Lowest level of a polyomino of 15 squares with free and attractive walls

· · A B · · ·
· · · C D · E
· · F G H I J
K L M · N O ·

In the union of these 15 unit squares, a particle has the energy ∫|∇ψ|² + ∮αψ², so that ∂ψ/∂n + αψ = 0 on the boundary. Here α = −1.5 along the top of F; and α = 0 (free, or Neumann) on every other wall. Bound the lowest eigenvalue λ, in the continuum. How does λ respond to a change of one wall?

Bounds are rounded outwards (lower ones down, upper ones up). Gaps come from the printed bounds.

A constant ψ gives λ ≤ (−1.5×1)/15 = −1/10. Along a straight run of squares, the energy per unit probability is at least the lowest level of an interval with the same length and end coefficients.

direction | runs | length | α at the ends | level ≥
along x | AB, CD, NO | 2 | 0, 0 | 0
along x | E | 1 | 0, 0 | 0
along x | FGHIJ | 5 | 0, 0 | 0
along x | KLM | 3 | 0, 0 | 0
along y | A, K, L | 1 | 0, 0 | 0
along y | BCG, DHN | 3 | 0, 0 | 0
along y | EJ, IO | 2 | 0, 0 | 0
along y | FM | 2 | −1.5, 0 | −2.272

No square's two runs are cheaper than F's, so slicing gives λ ≥ −2.272.

From above, try a piecewise bilinear ψ with these corner values:

 ·  ·  1  1  1  ·  ·  ·
 ·  ·  1  1  2  1  0  0
 ·  · 20  7  2  1  0  0
 1  2  4  5  2  1  0  0
 1  2  2  3  1  1  1  ·

Summed over A to O, ∫|∇ψ|² = (0 + 4 + 114 + 6 + 0 + 898 + 106 + 6 + 6 + 0 + 6 + 16 + 30 + 4 + 4)/6 = 200 and ∫ψ² = (36 + 58 + 372 + 84 + 0 + 3316 + 628 + 84 + 12 + 0 + 84 + 232 + 456 + 58 + 22)/36 = 907/6. The integral of ψ² is 589/3 where α = −1.5. So λ ≤ −567/907 ≤ −0.6251.

Hersch's method gives each shared edge its own number p, and adds p∫ψ² over that edge to the energy on one side and −p∫ψ² on the other, which changes nothing in total. Each square then separates into intervals with these Robin coefficients at their ends (α at walls), and λ is at least the lowest square's level. The table gives each interval's two coefficients and its ground state, with rounded constants and coordinates measured within the square, and adds up the exact levels, each rounded down.

square | x ends: ground state | y ends: ground state | level ≥
A | (0, −0.9): cosh(1.12x) | (0, 0): 1 | −1.247
B | (0.9, 0): cos(0.827(1−x)) | (−1.2, 0): cosh(1.37(1−y)) | 0.684 − 1.869 = −1.185
C | (0, 0.9): cos(0.827x) | (−1.4, 1.2): cosh(1.41(1−y) + 1.3) | 0.684 − 1.999 = −1.315
D | (−0.9, 0): cosh(1.12(1−x)) | (−0.1, 0): cosh(0.322(1−y)) | −1.247 − 0.104 = −1.351
E | (0, 0): 1 | (−0.9, 0): cosh(1.12(1−y)) | −1.247
F | (0, 1.5): cos(0.988x) | (1.3, −1.5): cosh(1.51y + 1.3) | 0.976 − 2.284 = −1.308
G | (−1.5, 1.5): exp(−1.5x) | (0, 1.4): cos(0.967y) | −2.250 + 0.934 = −1.316
H | (−1.5, 1.1): cosh(1.52(1−x) + 0.91) | (1.2, 0.1): cos(0.985y − 0.88) | −2.321 + 0.969 = −1.352
I | (−1.1, 1.2): sinh(1.09(1−x) + 1.5) | (0, 0): 1 | −1.184
J | (−1.2, 0): cosh(1.37(1−x)) | (0, 0.9): cos(0.827y) | −1.869 + 0.684 = −1.185
K | (0, −0.9): cosh(1.12x) | (0, 0): 1 | −1.247
L | (0.9, −1.1): cosh(1.13x + 1.1) | (0, 0): 1 | −1.269
M | (1.1, 0): cos(0.890(1−x)) | (0, −1.3): cosh(1.45y) | 0.792 − 2.106 = −1.314
N | (0, 0.9): cos(0.827x) | (0, −1.2): cosh(1.37y) | 0.684 − 1.869 = −1.185
O | (−0.9, 0): cosh(1.12(1−x)) | (0, 0): 1 | −1.247

Hence λ ≥ −1.352, set by H. Subdividing tightens this. Each row below uses the optimal p on its grid for the lower bound, and Rayleigh–Ritz with piecewise biquadratic functions for the upper one. Graded parts grow as 1:3:5:… from both ends.

parts per side | numbers p | functions | lower | upper | gap/(−upper) | time
1 | 16 | 89 | −1.308 | −1.021 | 28% | 10 ms
2 equal | 92 | 297 | −1.180 | −1.068 | 10% | 20 ms
4 graded | 424 | 1073 | −1.119 | −1.087 | 2.9% | 60 ms
8 graded | 1808 | 4065 | −1.0996 | −1.0913 | 0.76% | 0.2 s
16 graded | 7456 | 15809 | −1.0941 | −1.0919 | 0.20% | 1.0 s

With a single wall changed, the same two methods give these enclosures of λ, for six of the 22 walls.

wall | α | lower | upper
top of KL | 0 → ∞ | −0.993 | −0.972
right of M | 0 → ∞ | −0.906 | −0.889
top of E | 0 → ∞ | −1.096 | −1.091
bottom of NO | 0 → ∞ | −1.094 | −1.090
right of EJ | 0 → ∞ | −1.096 | −1.091
left of C | 0 → ∞ | −0.842 | −0.788